The order of the low levels of He₃H⁵⁺ (regular tetrahedron, R = 2.5 bohr)

Two electrons move in the continuum around fixed nuclei: He(1), He(2), He(3) and H form a regular tetrahedron of edge R, where R = 2.5. In atomic units Ĥ = h₁ + h₂ + 1/r₁₂, with h = −∇²/2 − 2/r_He(1) − 2/r_He(2) − 2/r_He(3) − 1/r_H. Energies omit the nuclear repulsion, 3·2/2.5 + 3·4/2.5 = 7.2. The point group is C3v, with He(1) at (0.72, 1.25, −0.29), He(2) at (0.72, −1.25, −0.29), He(3) at (−1.44, 0, −0.29) and H at (0, 0, 1.75). Levels are numbered 1¹A₁, 2¹A₁, … in each sector. How much of their order can be proved?

Bounds are rounded outwards (lower ones down, upper ones up). Gaps come from the printed numbers.

The states of h below −1.18 are counted by the eigenvalues above 1 of its Birman–Schwinger kernel. Expanding that in 2024 Sturmians, with a bound on the rest, shows that eigenvalue number 27 is at most 0.969, so there are only 26: 9×a₁ + 8×e + a₂. Gaussian orbitals |i⟩ approximate those, and 4×e + 2×a₁ + a₂ more allow for correlation. Bounds on their residuals prove h ≥ Σ eᵢ|i⟩⟨i| − 1.18(1 − P), where P projects on all 37. These are the main ones used below, with their radius about the centre of charge, their mean inverse distance from each kind of centre (which shows where they sit) and their e:

orbital | √⟨r²⟩ | ⟨1/r_He(1)⟩ | ⟨1/r_H⟩ | e
1a₁ | 1.48 | 0.88 | 0.45 | −4.257
1e | 1.64 | 0.97 | 0.41 | −3.926
2a₁ | 1.78 | 0.52 | 1.05 | −2.909
3a₁ | 1.83 | 0.65 | 0.39 | −2.444
2e | 2.1 | 0.55 | 0.42 | −2.324
4a₁ | 2.4 | 0.45 | 0.56 | −2.163
3e | 2.3 | 0.47 | 0.47 | −2.047

Without repulsion a configuration has its bare energy, the sum of its e. A state with an electron outside P is only known to lie above −4.257 − 1.18 = −5.437, a ceiling on every bound from these orbitals. Bazley's projection restores part of the repulsion: by Cauchy–Schwarz, 1/r₁₂ is at least the operator that is (Q r₁₂ Q)⁻¹ on a set Q of configurations and 0 elsewhere, so that replacement lowers every level. Here Q holds all 1369 products, and the true Ĥ in the same space gives upper bounds (46 s). Each gap is relative to the level's distance below the one-electron ion at −4.252.

level | leading configuration (uncertified) | its bare energy | lower | upper | gap
1¹A₁ | (1a₁)² 89% | −4.257 − 4.257 = −8.514 | −7.948 | −7.926 | 0.60%
1³E | 1a₁ 1e over 99% | −4.257 − 3.926 = −8.183 | −7.751 | −7.735 | 0.46%
1¹E | 1a₁ 1e 57% | −4.257 − 3.926 = −8.183 | −7.585 | −7.564 | 0.63%
1³A₂ | (1e)² over 99% | −3.926 − 3.926 = −7.852 | −7.440 | −7.424 | 0.50%
2¹E | (1e)² 52% | −3.926 − 3.926 = −7.852 | −7.013 | −6.923 | 3.4%
2¹A₁ | (1e)² 72% | −3.926 − 3.926 = −7.852 | −6.958 | −6.878 | 3.0%
1³A₁ | 1a₁ 2a₁ 98% | −4.257 − 2.909 = −7.166 | −6.716 | −6.699 | 0.69%
3¹A₁ | 1a₁ 2a₁ 81% | −4.257 − 2.909 = −7.166 | −6.638 | −6.594 | 1.9%
2³E | 1e 2a₁ 97% | −3.926 − 2.909 = −6.835 | −6.398 | −6.381 | 0.80%
3¹E | 1e 2a₁ 88% | −3.926 − 2.909 = −6.835 | −6.372 | −6.347 | 1.2%
2³A₁ | 1a₁ 3a₁ 96% | −4.257 − 2.444 = −6.701 | −6.211 | −6.187 | 1.2%
3³E | 1a₁ 2e 93% | −4.257 − 2.324 = −6.581 | −6.136 | −6.120 | 0.86%
4¹A₁ | 1a₁ 3a₁ 81% | −4.257 − 2.444 = −6.701 | −6.122 | −6.069 | 2.9%
4¹E | 1a₁ 2e 78% | −4.257 − 2.324 = −6.581 | −6.100 | −6.075 | 1.4%
3³A₁ | 1a₁ 4a₁ 95% | −4.257 − 2.163 = −6.420 | −6.019 | −6.004 | 0.86%
5¹A₁ | 1a₁ 4a₁ 89% | −4.257 − 2.163 = −6.420 | −5.982 | −5.956 | 1.5%
4³E | 1a₁ 3e 60% | −4.257 − 2.047 = −6.304 | −5.918 | −5.898 | 1.2%
5¹E | 1a₁ 3e 67% | −4.257 − 2.047 = −6.304 | −5.905 | −5.880 | 1.5%
4³A₁ | 1e 2e 90% | −3.926 − 2.324 = −6.250 | −5.890 | −5.878 | 0.74%
5³E | 1e 3a₁ 61% | −3.926 − 2.444 = −6.370 | −5.867 | −5.843 | 1.5%

The same calculation puts every other level at −5.839 or above, so exactly 5·1 + 5·2 + 5·3 + 5·6 = 60 states lie lower, counting each level's spin and spatial degeneracy. The proved order is 1¹A₁ < 1³E < 1¹E < 1³A₂ < {2¹E, 2¹A₁} < 1³A₁ < 3¹A₁ < 2³E < 3¹E < 2³A₁ < {3³E, 4¹A₁, 4¹E} < 3³A₁ < 5¹A₁ < {4³E, 5¹E, 4³A₁} < 5³E, with chains of overlapping enclosures in braces. Within braces, 3³E lies below 4¹E; 4³E lies below 4³A₁. Repulsion puts 4³A₁ below 5³E, although 1e 2e starts 0.120 above 1e 3a₁.

Separate Temple–Lehmann bounds with correlated Gaussians narrow 1¹A₁ to [−7.9283711, −7.9282988], 1³E to [−7.7362921, −7.7361925], 1¹E to [−7.566324, −7.566077], 2¹A₁ to [−6.8871, −6.8860] and 3¹A₁ to [−6.6031, −6.6010]. That sharpens the order to 1¹A₁ < 1³E < 1¹E < 1³A₂ < 2¹E < 2¹A₁ < 1³A₁ < 3¹A₁ < 2³E < 3¹E < 2³A₁ < {3³E, 4¹A₁, 4¹E} < 3³A₁ < 5¹A₁ < {4³E, 5¹E, 4³A₁} < 5³E. Within braces, 3³E lies below 4¹E; 4³E lies below 4³A₁.

Where one configuration makes up at least half of both a triplet and a singlet of the same symmetry, the best of these enclosures test Hund's rule. The means are those of the pure configuration in each spin:

configuration | levels | ⟨r₁₂⟩ | ⟨1/r₁₂⟩ | singlet − triplet | lower level
1a₁ 1e | 1³E, 1¹E | 2.45, 1.54 | 0.444, 0.960 | [0.1698685, 0.1702151] | triplet
1a₁ 2a₁ | 1³A₁, 3¹A₁ | 2.37, 2.18 | 0.476, 0.578 | [0.0959, 0.1150] | triplet
1e 2a₁ | 2³E, 3¹E | 2.42, 2.36 | 0.464, 0.523 | [0.009, 0.051] | triplet
1a₁ 3a₁ | 2³A₁, 4¹A₁ | 2.18, 2.04 | 0.536, 0.696 | [0.065, 0.142] | triplet
1a₁ 2e | 3³E, 4¹E | 2.40, 2.31 | 0.488, 0.577 | [0.020, 0.061] | triplet
1a₁ 4a₁ | 3³A₁, 5¹A₁ | 2.66, 2.58 | 0.434, 0.502 | [0.022, 0.063] | triplet
1a₁ 3e | 4³E, 5¹E | 2.60, 2.57 | 0.448, 0.494 | [−0.007, 0.038] | undecided